SU(4) electrons at fillings 1/5, 4/5 and 3/2 of the n = 1 Landau level, between two metal gates

Electrons with four degenerate flavours on the infinite plane are confined to the n = 1 Landau level, with ν particles per flux quantum. Lengths are in magnetic lengths ℓ, and energies in e²/ℓ. Metal planes lie at distance 8 on both sides. The pair potential is v(r) = Σⱼ (−1)ʲ/√(r² + 256j²), summed over all integers j, with transform v̂(k) = 2π tanh(8k)/k. The level's form factor is F = 1 − (1/2)x, with x = k². We bound ε, the least interaction energy per particle less the uniform mean field, over all flavour states, in this projected model.

Bounds are rounded outwards: lower ones and their terms down, and upper ones (the trial states' energies) up. Gaps and percentages come from the printed numbers.

The guiding centres Rⱼ have a structure factor s = ⟨|Σⱼ exp(ik·Rⱼ)|²⟩/N ≥ 0, averaged over angles and without the mean density's peak. Write x = k² and [f] = ∫s f exp(−x/2) dx. A particle has on average aₘ = 2ν − 2(−1)ᵐ + [Lₘ] ≥ 0 partners of relative angular momentum m, with Laguerre's Lₘ(x). Swapping a pair's flavours gives −(−1)ᵐ, so the SU(4) generators' structure factor, also nonnegative, has moments [Lₘ]′ = 15/2 − (5/4)aₘ for even m and −15/2 + (3/4)aₘ for odd m. With U = (1 − (1/2)x)² v̂/(4π), ε = ε₀ + [U]/2, where ε₀ = −½∫U exp(−x/2) dx = −0.427313, rounded down. Since s ≥ 0, any W ≤ U has [W] ≤ [U], and any Y ≥ 0 has [Y] ≥ 0. A certificate is a W whose moment the constraints bound from below. Interval arithmetic proves each inequality for all x > 0.

ν = 1/5.
W = 0.154L₀ + 0.035L₁ + 0.114L₂ + 0.021L₃ = 0.324 − 0.326x + 0.177x²/2 − 0.021x³/6 ≤ U

x | 0.5 | 1 | 1.8 | 4 | 7.6 | 10 | 15
U | 0.3977 | 0.1250 | 0.0037 | 0.2500 | 1.422 | 2.530 | 5.454
W | 0.1827 | 0.0830 | 0.0035 | 0.2120 | 1.422 | 2.414 | 3.534

So [W] = 0.424 − 0.648ν + 0.154a₀ + 0.035a₁ + 0.114a₂ + 0.021a₃, and ε ≥ −0.42732 + 0.14720 = −0.28012.

ν = 4/5.
W = 0.08L₀ + 0.079L₂ + 0.005L₃ = 0.164 − 0.173x + 0.094x²/2 − 0.005x³/6 ≤ U

x | 0.5 | 1 | 2.1 | 4 | 7 | 10 | 18.4
U | 0.3977 | 0.1250 | 0.0009 | 0.2500 | 1.181 | 2.530 | 7.838
W | 0.0891 | 0.0372 | 0.0003 | 0.1707 | 0.9702 | 2.301 | 7.702

So [W] = 0.308 − 0.328ν + 0.08a₀ + 0.079a₂ + 0.005a₃, and ε ≥ −0.42732 + 0.02280 = −0.40452.

ν = 3/2. No short certificate was found that gains much.

Upper bounds come from Hartree–Fock states with full flavours and one partly filled. Uniform occupation f of a flavour gives its particles fε₀.

State | ν = 1/5 | ν = 4/5 | ν = 3/2
uniform occupation | −0.0854 | −0.3418 | −0.3560
stripes | −0.2131 (period 5.4) | −0.3737 (period 5.4) | −0.3872 (period 5.1)
triangular Wigner crystal | −0.2462 | −0.3820 (of holes) | −0.3854
triangular crystal of 2-particle bubbles | −0.1947 | −0.3691 (of holes) | −0.3885
triangular crystal of 3-particle bubbles | – | – | −0.3867

Optimized lower bounds follow, first from the pair constraints up to a given m, and last with one group of them left out.

Constraints | ν = 1/5 | ν = 4/5 | ν = 3/2 | Time
s ≥ 0 alone | −0.4274 | −0.4274 | −0.4274 | –
m ≤ 1 | −0.4274 | −0.4274 | −0.4274 | 0.03 s
m ≤ 3 | −0.2801 | −0.4041 | −0.4274 | 0.05 s
m ≤ 5 | −0.2677 | −0.4017 | −0.4274 | 0.06 s
m ≤ 7 | −0.2659 | −0.4017 | −0.4274 | 0.09 s
m ≤ 11 | −0.2659 | −0.4015 | −0.4274 | 0.1 s
m ≤ 15 | −0.2658 | −0.4015 | −0.4274 | 0.2 s
m ≤ 19 | −0.2656 | −0.4015 | −0.4274 | 0.2 s
m ≤ 18 without aₘ ≥ 0 | −0.4274 | −0.4274 | −0.4274 | –
m ≤ 19 without the flavour channel | −0.2656 | −0.4015 | −0.4274 | –

With gaps relative to the best trial energy:
At ν = 1/5, −0.2656 ≤ ε ≤ −0.2462 (7.9%); at maximal polarization, the pair constraints of the one partly filled flavour give ε ≥ −0.2654.
At ν = 4/5, −0.4015 ≤ ε ≤ −0.3820 (5.1%); at maximal polarization, the pair constraints of the one partly filled flavour give ε ≥ −0.3869.
At ν = 3/2, −0.4274 ≤ ε ≤ −0.3885 (10%); at maximal polarization, the pair constraints of the one partly filled flavour give ε ≥ −0.4005.

The first amplitudes at the relaxations' optima are uncertified, and 0 means under 0.0005. They're left out for ν = 3/2.

m | 0 | 1 | 2 | 3 | 4 | 5 | 6 | 7
pseudopotential Vₘ | 0.524 | 0.331 | 0.367 | 0.232 | 0.182 | 0.151 | 0.130 | 0.114
ν = 1/5: aₘ with pair constraints | 0 | 0 | 0 | 0 | 0 | 0 | 0 | 0
in the best trial state | 0 | 0.01 | 0 | 0.17 | 0 | 0.71 | 0 | 1.38
ν = 4/5: aₘ with pair constraints | 0 | 3.07 | 0 | 0.93 | 4.29 | 0 | 0 | 4.84
in the best trial state | 0 | 3.00 | 0 | 3.04 | 0 | 3.18 | 0 | 3.35